The best order of 4 unequal inverse-square repellers in a linear harmonic trap

4 classical particles move on the x axis: 1 of kind A (charge q = 1, trap energy 0.5x²), 1 of kind B (charge q = 3, trap energy 0.5x²), 1 of kind C (charge q = 4, trap energy 0.5x²) and 1 of kind D (charge q = 9, trap energy 0.5x²). A pair at distance r adds qq′/r². Find the order in the ground state, and enclose its energy E₀.

Bounds, including the cost of other orders, are rounded outwards (lower ones down, upper ones up), and the closest rival's energy down and its slack up. Percentages come from the printed bounds.

Clusters first. Write each trap energy as kx²/2. The k total 4, so Lagrange's identity bounds the trap energy below by Σ_pairs kk′r²/8, and each pair can be minimized alone.
pair | number | energy | best r | minimum
AB | 1 | (1/8)r² + 3/r² | 2.213 | 1.2247
AC | 1 | (1/8)r² + 4/r² | 2.378 | 1.4142
AD | 1 | (1/8)r² + 9/r² | 2.913 | 2.1213
BC | 1 | (1/8)r² + 12/r² | 3.13 | 2.4495
BD | 1 | (1/8)r² + 27/r² | 3.834 | 3.6742
CD | 1 | (1/8)r² + 36/r² | 4.12 | 4.2426
So E₀ ≥ 15.12. The sum of a triple's three such pair energies has the minimum (certified as below) BAC 5.4659 (×1), BAD 7.3157 (×1), CAD 8.0200 (×1), CBD 11.7780 (×1). Each pair lies in 2 triples, and dividing the total by 2 gives E₀ ≥ 16.28.

In a fixed order each pair energy is convex in x′ − x, so it lies above its tangent at trial positions, a constant force 2qq′/r³. The particles then decouple. With G the net force on one from the others, minimizing kx²/2 − Gx gives E ≥ E_trial − Σ (kx − G)²/(2k) for that whole order. Take CBAD at −2.9, −0.7, 0.7, 3. For each later particle, a row gives the distance, the pair energy and the force on that particle.
C₁ | 2.2, 2.479, 2.254 | 3.6, 0.309, 0.171 | 5.9, 1.034, 0.351
B₂ | 1.4, 1.531, 2.187 | 3.7, 1.972, 1.066
A₃ | 2.3, 1.701, 1.479
particle | G | kx | slack
C₁ | −2.776 | −2.9 | 0.00769
B₂ | −0.999 | −0.7 | 0.0447
A₃ | 0.879 | 0.7 | 0.0160
D₄ | 2.896 | 3 | 0.00541
The rows' pair energies sum to 3.822 + 3.503 + 1.701, and the trap adds 9.195. The minimum for CBAD is therefore in [18.147, 18.222].

trial for CBAD | lower | upper | gap/E₀
equal spacing 2 from −3, matched to the equilibrium | 13.0 | 19.0 | 33%
equilibrium rounded to 0.1 | 18.147 | 18.222 | 0.41%
equilibrium rounded to 0.01 | 18.214185 | 18.214279 | 0.00052%
equilibrium rounded to 0.001 | 18.21425298 | 18.21425339 | 2.3×10⁻⁶%
Measured from the final upper bound, the cluster bounds leave 17% and 11%.

The closest rival, CABD, taken at −2.7, −1, 0.4, 3.2, has the unbalanced forces −0.085, 0.199, 0.132, −0.147, so it can't go below its energy less its slack, 18.496 − 0.043 = 18.453. Certifying all 12 orders (up to reflection) at their equilibria, in interval arithmetic, took 0.02 s.
rank | order | spacings | E, at least
1 | CBAD | 2.16, 1.43, 2.27 | 18.21425319
2 | CABD | 1.73, 1.39, 2.75 | 18.489
3 | BCAD | 2.11, 1.56, 2.29 | 18.959
4 | BACD | 1.57, 1.49, 2.93 | 19.46
5 | ACBD | 1.47, 1.97, 2.74 | 21.37
6 | ABCD | 1.35, 1.94, 2.91 | 21.69
7 | BDAC | 2.57, 1.93, 1.78 | 21.70
8 | BADC | 1.60, 1.89, 2.80 | 21.94
9 | ADBC | 1.81, 2.47, 2.12 | 23.59
10 | ABDC | 1.34, 2.40, 2.77 | 24.52
11 | ADCB | 1.80, 2.64, 2.06 | 24.58
12 | ACDB | 1.43, 2.60, 2.53 | 25.17
The first equilibrium's energy is at most 18.21425320. So 18.21425319 ≤ E₀ ≤ 18.21425320, and the ground state is CBAD. Any inequivalent order costs at least 0.27 more, about 1.5% of E₀.